Li₃⁷⁺ as an unsymmetric line: a lower bound from the local energy of a Jastrow function, built term by term from a shortlist

Two electrons move around these fixed nuclei, with positions (x, y, z) in bohr:
  1: charge 3 at (0, 0, 0.107)
  2: charge 3 at (0, 0, 0.907)
  3: charge 3 at (0, 0, −1.013)
E is the ground-state energy. In atomic units, without the constant repulsion between the nuclei, H = −∇²/2 + V, where ∇ acts on the coordinates of both electrons, u is the distance between them, and V is 1/u plus the sum over electrons and nuclei of −(charge)/(distance). Write Δ for ∇².
A variational calculation with many Gaussians gives −20.978, a little above E (computed). The task is to prove a lower bound without a basis set.

Terms that are alike share a coefficient, and are written as sums:
  Σ is over all the nuclei
  Σ_A is over nucleus 1
  Σ_B is over nucleus 2
  Σ_C is over nucleus 3
  Σ_K is over the pair (1, 2), 0.80 apart
  Σ_M is over the pair (2, 3), 1.9 apart
  Σ_T is over the triple (1, 2, 3)
Inside a sum, a, b and d are an electron's distances from the first, second and third nucleus. So |∇a| = 1 and Δa = 2/a, and c = ∇a·∇b is the cosine of the angle between the directions to the two nuclei. Also r² = x² + y² + z². A term for one electron stands for its sum over both.
Terms for both electrons depend on u and, inside a sum, on the electrons' distances a₁ and a₂ from the nucleus, on Hylleraas's coordinates s = a₁ + a₂ and t = a₁ − a₂, and on the scalar product h of their positions measured from it. In those terms p = a₁a₂, and c is instead h/p, the cosine of the angle between the electrons. Then
  |∇s|² = 2, |∇t|² = 2, |∇u|² = 2, |∇h|² = (s² + t²)/2, ∇s·∇t = 0, ∇s·∇u = s(1 − c)/u, ∇s·∇h = sc, ∇t·∇u = t(1 + c)/u, ∇t·∇h = −tc, ∇u·∇h = −u, Δs = 2s/p, Δt = −2t/p, Δu = 4/u, Δh = 0.
They may also use v = z/√(0.2 + r²), with a subscript for the electron.

The local energy of φ = exp(−S) is
  W = Hφ/φ = V + ΔS/2 − |∇S|²/2.
For any state ψ, integration by parts gives ⟨ψ|H − W|ψ⟩ = ∫|∇ψ − ψ∇φ/φ|²/2 ≥ 0, so E ≥ inf W (Barta's inequality). Here S must be finite inside the region. It may have cusps, but no kink across a surface, which would add a delta function to W. W is concave in the coefficients of S, so optimizing them is a convex problem with one constraint for each configuration, and only a few constraints are active. Adding a multiple of f to S changes W at the rate Δf/2 − ∇S·∇f. It can raise the best bound by at most its coefficient times the sum of these rates, weighted by the active constraints' Lagrange multipliers. Limits are for ε → 0⁺. Where W diverges, the constraint is that its leading coefficient is not negative, and the rates are those of that coefficient. The rates use the printed coefficients. Multipliers and optimized values are only computed. The multipliers add up to 1, apart from those where W diverges, and negligible ones are left out. “Proved” means that W ≥ the bound was verified for all configurations by interval arithmetic on boxes, with 1/r as a coordinate far away, and with each pole bounded through its coefficient. In six dimensions that is costly, so only the last S is proved. To keep it affordable, the optimization holds the coefficient of each pole at a nucleus above 0.036, and that of 1/u above 0.15. The proved bound is rounded down, and the gaps and the final percentage come from the printed energies.

Start with S = α Σ_A(a) + β Σ_B(a) + γ Σ_C(a), a product of orbitals on all the nuclei. W's poles at the nuclei must not be negative, so α ≥ 3, β ≥ 3 and γ ≥ 3. But far away all the ∇a are parallel, so |∇S|² tends to at least 162, and the best bound is only −81. S needs each cusp only near its own nucleus.

The first new term comes from a scan of logarithms and reciprocals of sums over the nuclei, with constants sized from the charges and the variational calculation. Every candidate in turn is added, with all the coefficients roughly optimized, and one is picked by how much of the gap to the computed E it closes, with a penalty for its length. The other candidates shown are sampled afterwards, favouring those that gain, but leaving out any that beat it or nearly tie.

Round 1. About 80 candidates are tried for a term δf, including these:
  f = ln(1.5 Σ_A(exp(−2.5a)) + Σ_B(exp(−2.5a)) + Σ_C(exp(−2.5a))).
  f = ln(Σ_A(exp(−4a)) + 0.7 Σ_B(exp(−4a)) + Σ_C(exp(−4a))).
  f = ln(Σ(exp(−6a))), for which, with m for the sum, ∇m = Σ((−6 exp(−6a))∇a), Δm = Σ((36 − 12/a) exp(−6a)) and Δf = Δm/m − |∇m|²/m².
  f = ln(Σ(exp(−4a))), for which, with m for the sum, ∇m = Σ((−4 exp(−4a))∇a), Δm = Σ((16 − 8/a) exp(−4a)) and Δf = Δm/m − |∇m|²/m².
With all the coefficients optimized again:
  f | best δ | bound
  ln(1.5 Σ_A(exp(−2.5a)) + Σ_B(exp(−2.5a)) + Σ_C(exp(−2.5a))) | −1.3 | −22.0
  ln(Σ_A(exp(−4a)) + 0.7 Σ_B(exp(−4a)) + Σ_C(exp(−4a))) | −0.67 | −23.6
  ln(Σ(exp(−6a))) | −0.39 | −26.5
  ln(Σ(exp(−4a))) | −0.68 | −23.6
Keep ln(1.5 Σ_A(exp(−2.5a)) + Σ_B(exp(−2.5a)) + Σ_C(exp(−2.5a))), so that S = α Σ_A(a) + β Σ_B(a) + γ Σ_C(a) + δ ln(1.5 Σ_A(exp(−2.5a)) + Σ_B(exp(−2.5a)) + Σ_C(exp(−2.5a))).
Refined further, the optimum has δ ≈ −1.31, γ ≈ 0.225, β ≈ 0.348 and α ≈ 0.148, and before rounding gives inf W ≈ −22.05 (computed), which leaves a gap of 1.1 to the computed E.
At the optimum, the active constraints are:
  (1) electron 1 at (0.4, 0, 0), 0.41 from nucleus 1; electron 2 at (−0.33, 0, 0.62), 0.44 from nucleus 2; u ≈ 0.96: multiplier 0.88
  (2) electron 1 at (−0.02, 0, 1.04), 0.13 from nucleus 2; electron 2 at (0.26, 0, −0.03), 0.29 from nucleus 1; u ≈ 1.1: multiplier 0.12
  (3) electron 1 at (ε, 0, 0.107), on nucleus 1; electron 2 at (0.02, 0, 1.06), 0.15 from nucleus 2; u ≈ 0.95: εW → α − 2.21δ − 3 (to three digits), multiplier 1.1

Later terms often gain nothing until others are there, so a larger search, which is not shown, first makes a shortlist. From about 290 simple terms, sized in the same way, it adds many to S, picking each to reduce the mean square of W's shortfall below a goal near the computed E. It then drops the least useful of them until 10 are left, and repeats the adding and dropping twice more.
The later rounds go back to the S of round 1, and only decide in what order to add these terms, and when to stop. Each optimizes roughly with every unused one, then fully with the three that look best, and keeps the best of those. Their pairs are tried too, and the best pair is kept instead if it does clearly better and none of the three gains much alone. Only then are the pairs shown, without near-ties. A few other terms are drawn at random for comparison. They are never kept, and are left out if they nearly tie with the best of the three, or beat it.

Round 2. The shortlist has 10 candidates for a term ηf, and these look best:
  f = Σ(h/(2 + s)²), Δf = Σ(−4hs/(p(2 + s)³) − 4sc/(2 + s)³ + 12h/(2 + s)⁴).
  f = u/(1 + u), Δf = 4/(u(1 + u)) − 8/(1 + u)² + 4u/(1 + u)³.
  f = ln(Σ_A(exp(−3a)) + 0.5 Σ_B(exp(−3a)) + Σ_C(exp(−3a))).
Others, for comparison:
  f = ln(Σ_A(exp(−2.5a)) + 2 Σ_B(exp(−2.5a)) + Σ_C(exp(−2.5a))).
  f = ln(0.5 Σ_A(exp(−1.5a)) + Σ_B(exp(−1.5a)) + Σ_C(exp(−1.5a))).
With all the coefficients optimized again:
  f | rates at (1), (2), (3) | weighted sum | best η | bound
  Σ(h/(2 + s)²) | 0.58, 0.72, 0 | 0.60 | 0.32 | −21.88
  u/(1 + u) | −1.1, −1.2, 0 | −1.1 | −0.43 | −21.74
  ln(Σ_A(exp(−3a)) + 0.5 Σ_B(exp(−3a)) + Σ_C(exp(−3a))) | 4.9, −7.1, −2.8 | 0.38 | 0.38 | −21.98
  ln(Σ_A(exp(−2.5a)) + 2 Σ_B(exp(−2.5a)) + Σ_C(exp(−2.5a))) | 3.1, −6.6, −1.9 | −0.15 | −0.12 | −22.03
  ln(0.5 Σ_A(exp(−1.5a)) + Σ_B(exp(−1.5a)) + Σ_C(exp(−1.5a))) | 1.46, −3.08, −0.759 | 0.080 | no gain (meaning under about 1% of what is left to gain)
Keep u/(1 + u), so that S = α Σ_A(a) + β Σ_B(a) + γ Σ_C(a) + δ ln(1.5 Σ_A(exp(−2.5a)) + Σ_B(exp(−2.5a)) + Σ_C(exp(−2.5a))) + ηu/(1 + u).
Refined further, the optimum has η ≈ −0.425, δ ≈ −1.28, γ ≈ 0.243, β ≈ 0.425 and α ≈ 0.195, and before rounding gives inf W ≈ −21.74 (computed), which leaves a gap of 0.76.
At the optimum, the active constraints are:
  (1) electron 1 at (0.282, 0, 0.849), 0.29 from nucleus 2; electron 2 at (0.329, 0, 0.029), 0.34 from nucleus 1; u ≈ 0.82: multiplier 0.98
  (2) electron 1 at (0.08, 0, 1.1), 0.21 from nucleus 2; electron 2 at (0.34, 0, −0.04), 0.37 from nucleus 1; u ≈ 1.2: multiplier 0.02
  (3) electron 1 at (ε, 0, 0.107), on nucleus 1; electron 2 at (0.31, 0, 0.76), 0.34 from nucleus 2; u ≈ 0.72: εW → α − 2.21δ − 3 (to three digits), multiplier 0.67
  (4) electron 1 at (0.33, 0, 0.36), 0.42 from nucleus 1; electron 2 at (0.33 + 0.7ε, −0.6ε, 0.36 − 0.2ε), 0.42 from nucleus 1; u → 0: εW → 2.12η + 1.06 (to three digits), multiplier 0.0061

Round 3. The shortlist has nine candidates for a term ζf, and these look best:
  f = ln(Σ_A(exp(−3a)) + 0.5 Σ_B(exp(−3a)) + Σ_C(exp(−3a))).
  f = Σ_T(1/(a + b + d)).
  f = Σ(h/(2 + s)²).
Others, for comparison:
  f = Σ_A(h/(0.3 + s)), Δf = Σ_A(−2hs/(p(0.3 + s)²) − 2sc/(0.3 + s)² + 4h/(0.3 + s)³).
  f = Σ_M(ln(0.5 + (a − b)²)), Δf = Σ_M(4(a − b)/(a(0.5 + (a − b)²)) − 4(a − b)/(b(0.5 + (a − b)²)) + 4(1 − c)/(0.5 + (a − b)²) + 8(a − b)²(c − 1)/(0.5 + (a − b)²)²).
The rates are left out, because not all their weighted sums are reliable.
With all the coefficients optimized again:
  f | best ζ | bound
  ln(Σ_A(exp(−3a)) + 0.5 Σ_B(exp(−3a)) + Σ_C(exp(−3a))) | 0.89 | −21.69
  Σ_T(1/(a + b + d)) | 0.34 | −21.66
  Σ(h/(2 + s)²) | −0.094 | −21.71
  Σ_A(h/(0.3 + s)) | −0.032 | −21.71
  Σ_M(ln(0.5 + (a − b)²)) | 0.0083 | −21.72
Some pairs, as ζf + κg:
  f | g | best ζ, κ | bound
  ln(Σ_A(exp(−3a)) + 0.5 Σ_B(exp(−3a)) + Σ_C(exp(−3a))) | Σ(h/(2 + s)²) | 0.71, −0.16 | −21.64
  Σ_T(1/(a + b + d)) | ln(Σ_A(exp(−3a)) + 0.5 Σ_B(exp(−3a)) + Σ_C(exp(−3a))) | 0.53, 0.81 | −21.54
  Σ_T(1/(a + b + d)) | Σ(h/(2 + s)²) | 0.30, −0.053 | −21.66
Keep Σ_T(1/(a + b + d)) and ln(Σ_A(exp(−3a)) + 0.5 Σ_B(exp(−3a)) + Σ_C(exp(−3a))), so that S = α Σ_A(a) + β Σ_B(a) + γ Σ_C(a) + δ ln(1.5 Σ_A(exp(−2.5a)) + Σ_B(exp(−2.5a)) + Σ_C(exp(−2.5a))) + ηu/(1 + u) + ζ Σ_T(1/(a + b + d)) + κ ln(Σ_A(exp(−3a)) + 0.5 Σ_B(exp(−3a)) + Σ_C(exp(−3a))).
Refined further, the optimum has κ ≈ 0.82, ζ ≈ 0.531, η ≈ −0.369, δ ≈ −2.38, γ ≈ 0.122, β ≈ 0.271 and α ≈ 0.257, and before rounding gives inf W ≈ −21.54 (computed), which leaves a gap of 0.56.
At the optimum, the active constraints are:
  (1) electron 1 at (0.24, 0, 0.87), 0.24 from nucleus 2; electron 2 at (0.24, 0, −0.08), 0.30 from nucleus 1; u ≈ 0.95: multiplier 0.46
  (2) electron 1 at (0.18, 0, 0.22), 0.21 from nucleus 1; electron 2 at (0.38, 0, 1.04), 0.40 from nucleus 2; u ≈ 0.84: multiplier 0.24
  (3) electron 1 at (0.21, 0, 0.12), 0.21 from nucleus 1; electron 2 at (1.18, 0, 0.08), 1.2 from nucleus 1; u ≈ 0.97: multiplier 0.21
  (4) electron 1 at (0.08, 0, 0.78), 0.15 from nucleus 2; electron 2 at (0.08, 0, 0.27), 0.18 from nucleus 1; u ≈ 0.51: multiplier 0.06
  (5) electron 1 at (0.15, 0, 0.42), 0.35 from nucleus 1; electron 2 at (0.06, 0, −0.54), 0.48 from nucleus 3; u ≈ 0.96: multiplier 0.03

Round 4. The shortlist has seven candidates for a term νf, and these look best:
  f = Σ(h/(2 + s)²).
  f = Σ(t²/((0.5 + s)(0.5 + u))).
  f = z/(0.05 + r²)², Δf = 24r²z/(0.05 + r²)⁴ − 20z/(0.05 + r²)³.
Others, for comparison:
  f = Σ(t²/(1 + s)²), Δf = Σ(4/(1 + s)² − 4t²/(p(1 + s)²) − 4st²/(p(1 + s)³) + 12t²/(1 + s)⁴).
  f = Σ_K(ln(a² + b²)), Δf = Σ_K(12/(a² + b²) − 4a²/(a² + b²)² − 4b²/(a² + b²)² − 8abc/(a² + b²)²).
  f = Σ_B(t²/(1 + s + u)²), Δf = Σ_B(4/(1 + s + u)² − 4t²/(p(1 + s + u)²) − 8t²(2 + c)/(u(1 + s + u)³) − 4st²/(p(1 + s + u)³) + 12st²(1 − c)/(u(1 + s + u)⁴) + 24t²/(1 + s + u)⁴).
With all the coefficients optimized again:
  f | rates at (1), (2), (3), (4), (5) | weighted sum | best ν | bound
  Σ(h/(2 + s)²) | −0.062, −0.48, −0.85, −0.62, 0.048 | −0.36 | −0.044 | −21.53
  Σ(t²/((0.5 + s)(0.5 + u))) | −0.88, −1.2, −3.5, −4.3, −2.7 | −1.8 | −0.055 | −21.51
  z/(0.05 + r²)² | 170, −35, −65, −140, 12 | 48 | no gain
  Σ(t²/(1 + s)²) | −0.060, 0.16, −0.82, −0.048, −0.71 | −0.19 | no gain
  Σ_K(ln(a² + b²)) | −3.4, 1.5, −3.5, 25, 12 | −0.079 | no gain
  Σ_B(t²/(1 + s + u)²) | −0.19, 0.41, −0.080, −0.70, −0.33 | −0.058 | no gain
Keep Σ(t²/((0.5 + s)(0.5 + u))), so that S = α Σ_A(a) + β Σ_B(a) + γ Σ_C(a) + δ ln(1.5 Σ_A(exp(−2.5a)) + Σ_B(exp(−2.5a)) + Σ_C(exp(−2.5a))) + ηu/(1 + u) + ζ Σ_T(1/(a + b + d)) + κ ln(Σ_A(exp(−3a)) + 0.5 Σ_B(exp(−3a)) + Σ_C(exp(−3a))) + ν Σ(t²/((0.5 + s)(0.5 + u))).
Refined further, the optimum has ν ≈ −0.0526, κ ≈ 0.738, ζ ≈ 0.624, η ≈ −0.35, δ ≈ −2.27, γ ≈ 0.148, β ≈ 0.301 and α ≈ 0.261, and before rounding gives inf W ≈ −21.51 (computed), which leaves a gap of 0.53.
At the optimum, the active constraints are:
  (1) electron 1 at (0.14, 0, 0.25), 0.20 from nucleus 1; electron 2 at (0.2, 0, 0.79), 0.23 from nucleus 2; u ≈ 0.54: multiplier 0.37
  (2) electron 1 at (−0.43, 0, 0.26), 0.46 from nucleus 1; electron 2 at (0.57, 0, 0.1), 0.57 from nucleus 1; u ≈ 1.0: multiplier 0.29
  (3) electron 1 at (0.25, 0.01, −0.04), 0.29 from nucleus 1; electron 2 at (−0.35, 0, 1.04), 0.37 from nucleus 2; u ≈ 1.2: multiplier 0.19
  (4) electron 1 at (0, 0, −0.08), 0.19 from nucleus 1; electron 2 at (0, 0, −1.49), 0.48 from nucleus 3; u ≈ 1.4: multiplier 0.15
  (5) electron 1 at (ε, 0, 0.907), on nucleus 2; electron 2 at (0.9/ε, 0, 0.4/ε), far away: εW → β − 2.06δ − 0.135ζ − 2.53κ − 3 (to three digits), multiplier 0.17

Round 5. The shortlist has six candidates for a term τf, and these look best:
  f = (v₁ − v₂)².
  f = z/(0.05 + r²)².
  f = Σ(t²/(1 + s)³), Δf = Σ(4/(1 + s)³ − 4t²/(p(1 + s)³) − 6st²/(p(1 + s)⁴) + 24t²/(1 + s)⁵).
Others, for comparison:
  f = Σ_B(t²/(0.5 + u)²), Δf = Σ_B(4/(0.5 + u)² − 4t²/(p(0.5 + u)²) − 8t²(2 + c)/(u(0.5 + u)³) + 12t²/(0.5 + u)⁴).
  f = ln(Σ(exp(−4a))).
  f = Σ_A(u³/(1 + s)³), Δf = Σ_A(24u/(1 + s)³ − 18su(1 − c)/(1 + s)⁴ − 6su³/(p(1 + s)⁴) + 24u³/(1 + s)⁵).
With all the coefficients optimized again:
  f | rates at (1), (2), (3), (4), (5) | weighted sum | best τ | bound
  (v₁ − v₂)² | 5.6, 3.0, −4.1, 18, 0 | 4.9 | 0.0029 | −21.50
  z/(0.05 + r²)² | −63, 65, 140, 4400, 0 | 680 | 0.00015 | −21.49
  Σ(t²/(1 + s)³) | 0.29, 0.35, 0.26, 0.28, 0 | 0.30 | 0.46 | −21.41
  Σ_B(t²/(0.5 + u)²) | −0.680, 0.786, 1.27, −1.59, 0 | −0.021 | no gain
  ln(Σ(exp(−4a))) | −11.8, 11.5, 4.47, 1.11, −3.84 | −0.67 | no gain
  Σ_A(u³/(1 + s)³) | 1.06, −1.17, −1.28, 0.968, 0 | −0.045 | no gain
Keep Σ(t²/(1 + s)³), so that S = α Σ_A(a) + β Σ_B(a) + γ Σ_C(a) + δ ln(1.5 Σ_A(exp(−2.5a)) + Σ_B(exp(−2.5a)) + Σ_C(exp(−2.5a))) + ηu/(1 + u) + ζ Σ_T(1/(a + b + d)) + κ ln(Σ_A(exp(−3a)) + 0.5 Σ_B(exp(−3a)) + Σ_C(exp(−3a))) + ν Σ(t²/((0.5 + s)(0.5 + u))) + τ Σ(t²/(1 + s)³).
Refined further, the optimum has τ ≈ 0.448, ν ≈ −0.166, κ ≈ 0.737, ζ ≈ 0.684, η ≈ −0.425, δ ≈ −2.26, γ ≈ 0.15, β ≈ 0.318 and α ≈ 0.264, and before rounding gives inf W ≈ −21.41 (computed), which leaves a gap of 0.43.
At the optimum, the active constraints with the largest multipliers, apart from those where W diverges, are:
  (1) electron 1 at (0.23, 0, 0.01), 0.25 from nucleus 1; electron 2 at (−0.41, 0, 0.91), 0.41 from nucleus 2; u ≈ 1.1: multiplier 0.57
  (2) electron 1 at (−0.31, 0, 0.24), 0.34 from nucleus 1; electron 2 at (0.89, 0, 0.05), 0.89 from nucleus 1; u ≈ 1.2: multiplier 0.29
  (3) electron 1 at (0.04, 0, 0.28), 0.18 from nucleus 1; electron 2 at (−0.06, 0, 0.7), 0.22 from nucleus 2; u ≈ 0.43: multiplier 0.12
  (4) electron 1 at (0.04, 0, −0.05), 0.16 from nucleus 1; electron 2 at (−0.4, 0, −0.62), 0.56 from nucleus 3; u ≈ 0.72: multiplier 0.02

Round 6. The shortlist has five candidates for a term ξf, and these look best:
  f = z/(0.05 + r²)².
  f = Σ_M(ln(0.05 + ab)), Δf = Σ_M(2a/(b(0.05 + ab)) + 2b/(a(0.05 + ab)) + 2c/(0.05 + ab) − a²/(0.05 + ab)² − b²/(0.05 + ab)² − 2abc/(0.05 + ab)²).
  f = Σ(h/(2 + s)²).
Others, for comparison:
  f = ln(Σ_A(exp(−4a)) + Σ_B(exp(−4a)) + 2 Σ_C(exp(−4a))).
  f = Σ_B(u²/(2 + s + u)²), Δf = Σ_B(12/(2 + s + u)² − 8s(1 − c)/(2 + s + u)³ − 24u/(2 + s + u)³ − 4su²/(p(2 + s + u)³) + 12su(1 − c)/(2 + s + u)⁴ + 24u²/(2 + s + u)⁴).
  f = Σ_K(ln(0.05 + (a − b)²)), Δf = Σ_K(4(a − b)/(a(0.05 + (a − b)²)) − 4(a − b)/(b(0.05 + (a − b)²)) + 4(1 − c)/(0.05 + (a − b)²) + 8(a − b)²(c − 1)/(0.05 + (a − b)²)²).
With all the coefficients optimized again:
  f | best ξ | bound
  z/(0.05 + r²)² | 0.000081 | −21.402
  Σ_M(ln(0.05 + ab)) | 0.0014 | −21.393
  Σ(h/(2 + s)²) | 0.14 | −21.368
  ln(Σ_A(exp(−4a)) + Σ_B(exp(−4a)) + 2 Σ_C(exp(−4a))) | no gain
  Σ_B(u²/(2 + s + u)²) | −0.34 | −21.373
  Σ_K(ln(0.05 + (a − b)²)) | −0.00065 | −21.403
Some pairs, as ξf + θg:
  f | g | best ξ, θ | bound
  Σ(h/(2 + s)²) | z/(0.05 + r²)² | 0.17, 0.00012 | −21.35
  Σ_M(ln(0.05 + ab)) | z/(0.05 + r²)² | 0.0012, 0.000082 | −21.39
  Σ(h/(2 + s)²) | Σ_M(ln(0.05 + ab)) | 0.18, 0.0030 | −21.34
Keep Σ(h/(2 + s)²) and Σ_M(ln(0.05 + ab)), so that S = α Σ_A(a) + β Σ_B(a) + γ Σ_C(a) + δ ln(1.5 Σ_A(exp(−2.5a)) + Σ_B(exp(−2.5a)) + Σ_C(exp(−2.5a))) + ηu/(1 + u) + ζ Σ_T(1/(a + b + d)) + κ ln(Σ_A(exp(−3a)) + 0.5 Σ_B(exp(−3a)) + Σ_C(exp(−3a))) + ν Σ(t²/((0.5 + s)(0.5 + u))) + τ Σ(t²/(1 + s)³) + ξ Σ(h/(2 + s)²) + θ Σ_M(ln(0.05 + ab)).
Refined further, the optimum has θ ≈ 0.00289, ξ ≈ 0.182, τ ≈ 0.7, ν ≈ −0.225, κ ≈ 0.677, ζ ≈ 0.766, η ≈ −0.425, δ ≈ −2.19, γ ≈ 0.15, β ≈ 0.306 and α ≈ 0.336, and before rounding gives inf W ≈ −21.34 (computed), which leaves a gap of 0.36.
At the optimum, the active constraints with the largest multipliers, apart from those where W diverges, are:
  (1) electron 1 at (0.07, 0.28, 0.19), 0.30 from nucleus 1; electron 2 at (0.31, 0, 0.82), 0.32 from nucleus 2; u ≈ 0.73: multiplier 0.36
  (2) electron 1 at (−0.23, 0.23, 0.3), 0.38 from nucleus 1; electron 2 at (0.9, 0, 0), 0.91 from nucleus 1; u ≈ 1.2: multiplier 0.25
  (3) electron 1 at (−0.05, 0, −0.08), 0.19 from nucleus 1; electron 2 at (0.63, 0, −0.6), 0.75 from nucleus 3; u ≈ 0.86: multiplier 0.14
  (4) electron 1 at (−0.16, 0.01, 0.77), 0.21 from nucleus 2; electron 2 at (0.18, 0, 0.26), 0.24 from nucleus 1; u ≈ 0.61: multiplier 0.13

Round 7. The shortlist has three candidates for a term ωf:
  f = (v₁ − v₂)².
  f = z/(0.05 + r²)².
  f = Σ_B(h²/(0.3 + s)⁴), Δf = Σ_B((s² + t²)/(0.3 + s)⁴ − 8h²s/(p(0.3 + s)⁵) − 16hsc/(0.3 + s)⁵ + 40h²/(0.3 + s)⁶).
Others, for comparison:
  f = z/√(0.05 + r²), Δf = 3r²z/((0.05 + r²)²√(0.05 + r²)) − 5z/((0.05 + r²)√(0.05 + r²)).
  f = Σ_B(h/(2 + s)²), Δf = Σ_B(−4hs/(p(2 + s)³) − 4sc/(2 + s)³ + 12h/(2 + s)⁴).
With all the coefficients optimized again:
  f | best ω | bound
  (v₁ − v₂)² | 0.0087 | −21.315
  z/(0.05 + r²)² | 0.00011 | −21.314
  Σ_B(h²/(0.3 + s)⁴) | 0.093 | −21.329
  z/√(0.05 + r²) | 0.0074 | −21.324
  Σ_B(h/(2 + s)²) | no gain
Some pairs, as ωf + σg:
  f | g | best ω, σ | bound
  z/(0.05 + r²)² | (v₁ − v₂)² | 0.00014, 0.0087 | −21.29
  z/(0.05 + r²)² | Σ_B(h²/(0.3 + s)⁴) | 0.00011, 0.14 | −21.31
  (v₁ − v₂)² | Σ_B(h²/(0.3 + s)⁴) | 0.0070, 0.098 | −21.31
Keep z/(0.05 + r²)² and (v₁ − v₂)², so that S = α Σ_A(a) + β Σ_B(a) + γ Σ_C(a) + δ ln(1.5 Σ_A(exp(−2.5a)) + Σ_B(exp(−2.5a)) + Σ_C(exp(−2.5a))) + ηu/(1 + u) + ζ Σ_T(1/(a + b + d)) + κ ln(Σ_A(exp(−3a)) + 0.5 Σ_B(exp(−3a)) + Σ_C(exp(−3a))) + ν Σ(t²/((0.5 + s)(0.5 + u))) + τ Σ(t²/(1 + s)³) + ξ Σ(h/(2 + s)²) + θ Σ_M(ln(0.05 + ab)) + ωz/(0.05 + r²)² + σ(v₁ − v₂)².
Refined further, the optimum has σ ≈ 0.0085, ω ≈ 0.00013, θ ≈ 0.00192, ξ ≈ 0.247, τ ≈ 0.755, ν ≈ −0.254, κ ≈ 0.768, ζ ≈ 0.781, η ≈ −0.425, δ ≈ −2.3, γ ≈ 0.13, β ≈ 0.304 and α ≈ 0.334, and before rounding gives inf W ≈ −21.29 (computed), which leaves a gap of 0.31.
The search went on, but no later round gained much, so the rest of the shortlist is left unused.

With the coefficients rounded one at a time, optimizing the rest again, and with room left for the interval arithmetic,
  S = 0.33 Σ_A(a) + 0.303 Σ_B(a) + 0.133 Σ_C(a) − 2.332 ln(1.5 Σ_A(exp(−2.5a)) + Σ_B(exp(−2.5a)) + Σ_C(exp(−2.5a))) − 0.42u/(1 + u) + 0.75 Σ_T(1/(a + b + d)) + 0.8 ln(Σ_A(exp(−3a)) + 0.5 Σ_B(exp(−3a)) + Σ_C(exp(−3a))) − 0.24 Σ(t²/((0.5 + s)(0.5 + u))) + 0.7 Σ(t²/(1 + s)³) + 0.24 Σ(h/(2 + s)²) + 0.002 Σ_M(ln(0.05 + ab)) + 0.0001z/(0.05 + r²)² + 0.008(v₁ − v₂)²
is proved to give E ≥ −21.36. Less room was tried first, but a trial run of the proof failed or looked too costly. Without the electrons' repulsion the energy would be −22.63 (computed), so the bound recovers about 77% of what the repulsion adds.